Stark shift of 3-methyl-1-butene at 15 kV/cm

Treat 3-methyl-1-butene (SMILES C=CC(C)C), with the dihedral H–C–C–C near 0°, as a rigid rotor with principal axes a, b and c, ignoring nuclear spin and any torsion or inversion (whose tunnelling can average away a component of a real dipole). Its calculated dipole (B3LYP/def2-SVPD) is 0.35 D along the a axis and 0.07 D along the c axis. With no angular momentum about the field, a state is a function of the field's direction n = (x, y, z) in the frame (a, b, c). In GHz, with its rounded rotational constants, a coupling of 0.5034 per D·kV/cm and L = −i n×∇ on the unit sphere,

H = 7.47 L_x² + 3.51 L_y² + 2.71 L_z² − 2.64x − 0.53z.

Bound its lowest eigenvalue E, and how well 15 kV/cm orients the dipole. All claims are about this model, not about experiment.

Bounds, including derived ones and any figure marked "at least", are rounded outwards (lower ones down, upper ones up), and the field term's minimum is rounded down. Gaps and percentages come from the printed bounds.

The field term alone gives E ≥ −2.69268. To use the kinetic energy, take Barta's bound E ≥ min Hψ/ψ with ψ = exp(k·n). The linear part of this local energy is (6.22k_x − 2.64)x + (10.98k_z − 0.53)z, when k_y = 0, and the rest is −7.47(n×k)_x² − 3.51(n×k)_y² − 2.71(n×k)_z². Cancelling the linear part, with k ≈ (0.424, 0, 0.0483), proves E ≥ −0.641. The better choice k = (0.37, 0, 0.0446) has

Hψ/ψ ≈ −0.3386x − 0.0403z − 0.007x² + 0.1158xz − 0.3859y² − 0.4805z².

Add 0.488(x² + y² + z² − 1), which is zero, and complete the squares:

0.481(x + 0.1204z − 0.352)² + 0.1021y² + 0.0005063(z + 0.4747)² − 0.5477.

Done in exact fractions, this gives E ≥ −0.548.

From above, k = (0.406, 0, 0.047) has |⟨n⟩| = coth 2|k| − 1/(2|k|) = 0.261061, with |k| = 0.408711, and energy (0.261061/0.408711)(3.11·0.406² + 5.49·0.047² − 2.64·0.406 − 0.53·0.047). Hence E ≤ −0.3653.

For a convergent ladder, keep the spherical harmonics up to J, and within the rest replace the field term by its minimum, about −2.69268. That lowers H and leaves only shell J + 1 coupled; higher shells lie above 2.71(J + 2)(J + 3) − 2.69268. At J = 0 the coupled levels solve E = −2.64²/[3(3.527 − E)] − 0.53²/[3(8.287 − E)], the rest of shell 1 lies at 7.487, and the bound is the least of all these.

J | lower | Ritz (upper) | gap/|E| | time
0 | −0.58 | 0 | 158% | 6 ms
1 | −0.3674 | −0.3612 | 1.7% | 4 ms
2 | −0.366511 | −0.366496 | 0.0041% | 6 ms
3 | −0.36650965 | −0.36650962 | 8.2×10⁻⁶% | 6 ms

So the exponentials miss E by 50% from below and 0.33% from above, and the ladder passes them at J = 1 and J = 2. Second-order perturbation theory, −(2.64²/6.22 + 0.53²/10.98)/3 = −0.3820, is too low by at least 0.015. Harmonic libration about the field, with quanta 3.948 and 4.348, gives half their sum less 2.69268, or 1.4553, too high by at least 1.8. Taken alone, the dipole along a gives [−0.35851, −0.35850] and the dipole along c gives [−0.0085229, −0.0085228]; their sum is too low by at least 0.00051.

E is concave in the field, and its slope against the relative field is −√(2.64² + 0.53²)⟨cos⟩, for the angle between dipole and field. At 14.85 and 15.15 kV/cm it is at least −0.359494 and −0.373587, against at most −0.366509 midway. So (−0.359494 + 0.366509)/0.01 ≤ √(2.64² + 0.53²)⟨cos⟩ ≤ (−0.366509 + 0.373587)/0.01, and for 3-methyl-1-butene ⟨cos⟩ lies in [0.2605, 0.2629]. The last Ritz state has ⟨n⟩ = (0.261, 0, 0.03), uncertified, for a dipole along (0.98, 0, 0.197). The next eigenvalue of this H, 6.22 above E without a field, lies in [6.423902, 6.423904] by the last row's matrices, which is 6.79041 to 6.79042 above it.

Gaps and ratios use the printed bounds unless stated. Intermediate decimals and uncertified values are each rounded from full precision, but the libration estimate uses the printed ones. The comparisons with E use the table's best bounds, which are tighter than the worked exponentials'.